Lower bounds from spin-reflection positivity for an eight-site piece of the square lattice in the Hubbard model

The sites, with one orbital each, lie on a square grid:

 1   2   3   4
     5   6
     7   8

The nine nearest-neighbour bonds are 1–2–3–4, 5–6, 7–8, 2–5, 3–6, 5–7 and 6–8. The Hamiltonian is H = −t Σ hᵢⱼ + U Σ nᵢ↑nᵢ↓, where hᵢⱼ = Σσ (c†ᵢσ cⱼσ + h.c.) hops along a bond. Here t = 1 and U = 8, so energies are in units of t.

E(M) is the lowest energy of this finite lattice model with eight electrons and Sᶻ = M, that is, with total spin at least M. We certify these energies and the spin gap.

Bounds are rounded outwards (lower ones down, upper ones up), unless marked ≈. Differences and percentages come from the printed numbers, and errors marked < are rounded up.

Sites 1, 3, 5 and 8 form one sublattice, against four in the other, and we start from half the difference, M = 0. Exchange particles and holes for the down spins, with a sign on one sublattice. A state becomes a 70×70 matrix W, indexed by the occupations a of four up electrons and b of four down holes. H acts as L(W) = TW + WT + D∘W, where T is the spinless hopping, ∘ multiplies entries, and D(a, b) = 32 − 8a·b. The cross term is minus a Gram matrix.

Replacing a Hermitian W by |W| can't raise that term and changes no other, so some lowest state has W₀ ⪰ 0 (Lieb). If W ≻ 0 and L(W) ⪰ eW, then E(0) tr(W₀W) = tr(W₀L(W)) ≥ e tr(W₀W). This matrix form of Barta's bound needs only 70×70 factorizations for 4,900 amplitudes. The one-electron levels are ±2.532, ±1.347, ±0.879 and 0 (twice). W = 1 has L(W) = 2T, so the lowest four give e ≈ 2×(−4.758) = −9.516. The best determinant found gives −2.16799 and a converged Lanczos vector −2.78345. Errors below are measured from the latter, as shares of the correlation energy between the two, 0.61546.

The matrix exp(−βT) is a projected spin-density-wave state, and multiplying its entries by exp(−gD), a Gutzwiller factor, keeps it positive. With tr W² = 1 and δ = 10⁻⁷ added to the diagonal, the largest e and the Rayleigh quotient bracket E(0) (a dash is below −100):

β | g = 0 | g = 0.05 | g = 0.1 | g = 0.2 | g = 0.3
0.1 | [−6.3, −1.6] | [−7.3, −1.1] | [−8.0, −0.8] | [−8.8, −0.3] | [−9.2, −0.1]
0.2 | [−3.9, −2.33] | [−5.4, −1.96] | [−6.6, −1.4] | [−8.1, −0.7] | [−8.9, −0.3]
0.3 | [−10.2, −2.35] | [−3.9, −2.37] | [−5.4, −1.96] | [−7.4, −1.0] | [−8.6, −0.5]
0.5 | [−42, −1.2] | [−8.5, −2.41] | [−3.68, −2.47] | [−6.4, −1.5] | [−8.0, −0.7]
1 | [–, 1.9] | [−25, −1.1] | [−7.1, −2.40] | [−5.2, −2.14] | [−7.2, −1.1]
2 | [–, 4.2] | [−38, 0.5] | [−15, −1.6] | [−6.7, −2.29] | [−7.1, −1.3]

The best lower bound here, at β = 0.5 and g = 0.1, errs by 146%, and the best upper bound, at the same point, by 51%. Lanczos vectors grown from W = 1 needn't be positive, so δ is tuned for their lower bounds.

steps | least eigenvalue of W | δ | E(0) ≥ | error | E(0) ≤ | error
4 | 0.03 | 0.03 | −4.02 | 201% | −2.480 | 49%
8 | −0.02 | 0.03 | −4.13 | 219% | −2.717 | 11%
12 | 0.009 | 0.01 | −3.67 | 144% | −2.7752 | 1.3%
16 | 0.008 | 0.003 | −3.15 | 60% | −2.78269 | 0.12%
24 | 0.005 | 3×10⁻⁴ | −2.818 | 5.6% | −2.78344 | 0.0016%
32 | 0.006 | 3×10⁻⁵ | −2.7868 | 0.54% | −2.78345 | <0.002%

After 88 Lanczos steps, W's eigenvalues begin 0.477, 0.477, 0.268, 0.267 and 0.216. With δ = 10⁻⁷ it proves −2.78347 ≤ E(0) ≤ −2.78345, in 0.04 s. Other sectors go the same way.

M | size of W | free electrons | E(M) ≥ | E(M) ≤ | E(M) − E(M − 1)
0 | 70 | −9.516 | −2.7835 | −2.7834 | –
1 | 56 | −9.516 | −2.5813 | −2.5812 | [0.2021, 0.2023]
2 | 28 | −7.758 | −2.1327 | −2.1326 | [0.4485, 0.4487]
3 | 8 | −5.064 | −1.3241 | −1.3240 | [0.8085, 0.8087]
4 | 1 | 0.000 | 0.0000 | 0.0000 | [1.3240, 1.3241]

So the ground state is a singlet, and the lowest state of higher spin is 0.2021 to 0.2023 above it, against 0.000 for free electrons.